Cluster expansion of a lattice gas on the close-packed bilayer: how to share the energy among clusters

The infinite close-packed bilayer consists of the integer points (x, y, z) with z = 0 or 1 and x − y ≡ z mod 3, with metric R² = x² + xy + y² + 2z². Each site has an occupation n = 0 or 1, and H = Σ V nᵢnⱼ + Σ W nᵢnⱼnₖ − Σ μ nᵢ, counting each pair once, with couplings labelled by symmetry class. W₁ acts on every image of the equilateral triangle (0,0,0), (1,1,0), (−1,2,0) (1 per site). W₂ acts on every image of the equilateral triangle (0,0,0), (1,1,0), (1,0,1) (3 per site).

class | R² | example | pairs per site
1 | 3 | (0,0,0) to (1,1,0), Δz = 0 | 3
1′ | 3 | (0,0,0) to (1,0,1), Δz = ±1 | 3/2
3 | 9 | (0,0,0) to (3,0,0), Δz = 0 | 3

Bound the ground-state energy per site, E₀, for (V₁, V₁′, V₃, W₁, W₂, μ) = (5, 2, 1, 1, −3, 10), (5, 1, 1, −2, −2, 18) and (4, 1, −1, −1, 1, 7).

With spatial averages θ = ⟨n⟩, P = ⟨nᵢnⱼ⟩ and T = ⟨nᵢnⱼnₖ⟩, the energy per site is E = 3V₁P₁ + (3/2)V₁′P₁′ + 3V₃P₃ + W₁T₁ + 3W₂T₂ − μθ. If a cluster's energy ε averages to E over its symmetry images, then E₀ ≥ min ε. Equal shares divide each coefficient by the number of such terms in the cluster. Optimized shares, from a linear program, move weight between terms that are congruent under the lattice's symmetries. Consistent marginals also allow differences of congruent products that are not in H, which average to zero too. Every bound is checked exactly on all states. The clusters need not be nested, and a site's letter also stands for its value.

sites | cluster | terms in θ, P₁, P₁′, P₃, T₁, T₂ | states up to symmetry
7 | a (1,−2,0), b (2,−1,0), c (0,0,0), d (3,0,0), e (1,1,0), f (−1,2,0), g (1,0,1) | 7, 9, 3, 3, 3, 3 | 40
8 | a (2,−1,0), b (0,0,0), c (3,0,0), d (1,1,0), e (0,−1,1), f (−2,0,1), g (1,0,1), k (−1,1,1) | 8, 10, 5, 2, 2, 6 | 88
10 | a (2,−1,0), b (0,0,0), c (3,0,0), d (1,1,0), e (−1,2,0), f (2,2,0), g (0,3,0), k (1,0,1), l (2,1,1), m (0,2,1) | 10, 15, 9, 6, 3, 12 | 208
12 | a (2,−1,0), b (0,0,0), c (−2,1,0), d (1,1,0), e (−1,2,0), f (0,3,0), g (0,−1,1), k (1,0,1), l (−1,1,1), m (2,1,1), o (0,2,1), p (−2,3,1) | 12, 18, 12, 6, 2, 18 | 430

The 7-site cluster can be checked by hand. The table below lists its states up to symmetry, with their sums of the terms in θ, P₁, P₁′, P₃, T₁, T₂, and their energies.
For (5, 2, 1, 1, −3, 10), equal shares for (θ, P₁, P₁′, P₃, T₁, T₂) are (−10/7, 5/3, 1, 1, 1/3, −3), which gives ε₁ ≥ −47/7. Adding (75/77)g + (54/77)(a + d + f) − (79/77)(b + c + e) − (34/33)(ab + ac + bd + cf + de + ef) + (68/33)(bc + be + ce), which averages to 0, gives ε₁′ ≥ −29/11.
For (5, 1, 1, −2, −2, 18), equal shares are (−18/7, 5/3, 1/2, 1, −2/3, −2), which gives ε₂ ≥ −72/7. Adding (33/14)g + (16/21)(a + d + f) − (65/42)(b + c + e) − (6/7)(ab + ac + bd + cf + de + ef) + (12/7)(bc + be + ce), which averages to 0, gives ε₂′ ≥ −97/14.
For (4, 1, −1, −1, 1, 7), equal shares are (−1, 4/3, 1/2, −1, −1/3, 1), which gives ε₃ ≥ −4. Adding (1/2)g + (1/9)(a + d + f) − (5/18)(b + c + e), which averages to 0, gives ε₃′ ≥ −19/6.

abcdefg | sums of its terms | 21ε₁ | 33ε₁′ | 42ε₂ | 42ε₂′ | 6ε₃ | 18ε₃′
0000000 | 0, 0, 0, 0, 0, 0 | 0 | 0 | 0 | 0 | 0 | 0
0000001 | 1, 0, 0, 0, 0, 0 | −30 | −15 | −108 | −9 | −6 | −9
0000010 | 1, 0, 0, 0, 0, 0 | −30 | −24 | −108 | −76 | −6 | −16
0000011 | 2, 0, 0, 0, 0, 0 | −60 | −39 | −216 | −85 | −12 | −25
0000100 | 1, 0, 0, 0, 0, 0 | −30 | −81 | −108 | −173 | −6 | −23
0000101 | 2, 0, 1, 0, 0, 0 | −39 | −63 | −195 | −161 | −9 | −23
0000110 | 2, 1, 0, 0, 0, 0 | −25 | −84 | −146 | −215 | −4 | −15
0000111 | 3, 1, 1, 0, 0, 0 | −34 | −66 | −233 | −203 | −7 | −15
0001010 | 2, 0, 0, 0, 0, 0 | −60 | −48 | −216 | −152 | −12 | −32
0001011 | 3, 0, 0, 0, 0, 0 | −90 | −63 | −324 | −161 | −18 | −41
0001110 | 3, 2, 0, 0, 0, 0 | −20 | −87 | −184 | −257 | −2 | −7
0001111 | 4, 2, 1, 0, 0, 0 | −29 | −69 | −271 | −245 | −5 | −7
0010100 | 2, 1, 0, 0, 0, 0 | −25 | −39 | −146 | −204 | −4 | −22
0010101 | 3, 1, 2, 0, 0, 1 | −76 | −87 | −296 | −255 | 2 | 5
0010110 | 3, 3, 0, 0, 1, 0 | 22 | −10 | −142 | −240 | 4 | 4
0010111 | 4, 3, 2, 0, 1, 1 | −29 | −58 | −292 | −291 | 10 | 31
0011000 | 2, 0, 0, 1, 0, 0 | −39 | −72 | −174 | −207 | −18 | −57
0011001 | 3, 0, 1, 1, 0, 0 | −48 | −54 | −261 | −195 | −21 | −57
0011010 | 3, 1, 0, 1, 0, 0 | −34 | −75 | −212 | −249 | −16 | −49
0011011 | 4, 1, 1, 1, 0, 0 | −43 | −57 | −299 | −237 | −19 | −49
0011100 | 3, 2, 0, 1, 0, 0 | 1 | −9 | −142 | −204 | −8 | −32
0011101 | 4, 2, 2, 1, 0, 1 | −50 | −57 | −292 | −255 | −2 | −5
0011110 | 4, 4, 0, 1, 1, 0 | 48 | 20 | −138 | −240 | 0 | −6
0011111 | 5, 4, 2, 1, 1, 1 | −3 | −28 | −288 | −291 | 6 | 21
0110100 | 3, 3, 0, 0, 0, 0 | 15 | 126 | −114 | −93 | 6 | 3
0110101 | 4, 3, 3, 0, 0, 3 | −141 | −87 | −411 | −291 | 27 | 75
0110110 | 4, 5, 0, 1, 1, 0 | 83 | 188 | −68 | −87 | 8 | 11
0110111 | 5, 5, 3, 1, 1, 3 | −73 | −25 | −365 | −285 | 29 | 83
0111010 | 4, 3, 0, 2, 0, 0 | 27 | 21 | −138 | −204 | −12 | −42
0111011 | 5, 3, 2, 2, 0, 1 | −24 | −27 | −288 | −255 | −6 | −15
0111110 | 5, 7, 0, 2, 2, 0 | 151 | 250 | −22 | −81 | 10 | 19
0111111 | 6, 7, 3, 2, 2, 3 | −5 | 37 | −319 | −279 | 31 | 91
1001010 | 3, 0, 0, 0, 0, 0 | −90 | −72 | −324 | −228 | −18 | −48
1001011 | 4, 0, 0, 0, 0, 0 | −120 | −87 | −432 | −237 | −24 | −57
1001110 | 4, 2, 0, 1, 0, 0 | −29 | −78 | −250 | −291 | −14 | −41
1001111 | 5, 2, 1, 1, 0, 0 | −38 | −60 | −337 | −279 | −17 | −41
1011110 | 5, 5, 0, 2, 1, 0 | 74 | 50 | −134 | −240 | −4 | −16
1011111 | 6, 5, 2, 2, 1, 1 | 23 | 2 | −284 | −291 | 2 | 11
1111110 | 6, 9, 0, 3, 3, 0 | 219 | 312 | 24 | −75 | 12 | 27
1111111 | 7, 9, 3, 3, 3, 3 | 63 | 99 | −273 | −273 | 33 | 99

For (5, 2, 1, 1, −3, 10), take particles only where x + y + z ≡ 0 mod 2 (4-site cell). Its moments (θ, P₁, P₁′, P₃, T₁, T₂) are (1/2, 1/6, 1/3, 1/6, 0, 1/6), so E₀ ≤ −5/2. The table gives a lowest state of each cluster under equal shares, and its lower bounds. Gaps, in brackets, are relative to the ordering energy (a uniformly random configuration’s energy minus this one’s), −3/4 + 5/2 = 7/4. An entry “same” repeats the bound to its left.

sites | lowest state | equal | optimized | marginals
7 | 0110101 | −47/7 (241%) | −29/11 (7.8%) | same
8 | 11011011 | −9/2 (114%) | −29/11 (7.8%) | −18/7 (4.1%)
10 | 0011100111 | −37/12 (33%) | −5/2 | same
12 | 101001100101 | −5 (143%) | −18/7 (4.1%) | −5/2

So E₀ = −5/2. On 7 sites equal shares pick 0110101, which, averaged over the cluster's symmetries, gives ⟨bc⟩ = 1 but ⟨ab⟩ = 0, although these are congruent. On 8 sites optimized shares still allow 00100010 (2/11), 00110101 (4/11), 01001001 (2/11), 01010011 (1/11) and 01011011 (2/11), which give ⟨acg⟩ = 0 but ⟨abe⟩ = 3/22.

For (5, 1, 1, −2, −2, 18), take vacancies only where x − y ≡ 0, 1 mod 9 (6-site cell). Its moments are (2/3, 4/9, 5/9, 1/3, 1/3, 4/9), so E₀ ≤ −41/6. Gaps, in brackets, are relative to the ordering energy, −41/8 + 41/6 = 41/24.

sites | lowest state | equal | optimized | marginals
7 | 1001011 | −72/7 (202%) | −97/14 (5.6%) | same
8 | 11011011 | −9 (127%) | −97/14 (5.6%) | same
10 | 0111110111 | −79/10 (62%) | −41/6 | same
12 | 101001100101 | −9 (127%) | −97/14 (5.6%) | −55/8 (2.4%)

So E₀ = −41/6. On 7 sites equal shares pick 1001011, which gives ⟨b⟩ = 0 but ⟨g⟩ = 1. On 12 sites optimized shares still allow 000111100111 (6/7) and 010110011010 (1/7), which give ⟨abo⟩ = 0 but ⟨abm⟩ = 1/7.

For (4, 1, −1, −1, 1, 7), take particles only where x ≡ 0 mod 3 (6-site cell). Its moments are (1/3, 0, 1/9, 1/3, 0, 0), so E₀ ≤ −19/6. Gaps, in brackets, are relative to the ordering energy, −5/8 + 19/6 = 61/24. Consistent marginals gain nothing over optimized shares on these clusters.

sites | lowest state | equal | optimized
7 | 1001011 | −4 (33%) | −19/6
8 | 01100110 | −31/5 (119%) | −19/6
10 | 0110001001 | −62/15 (38%) | −19/6
12 | 101001100101 | −7/2 (13%) | −19/6

So E₀ = −19/6.

The linear programs for the two largest clusters took 0.09 s on 10 sites and 0.2 s on 12 sites.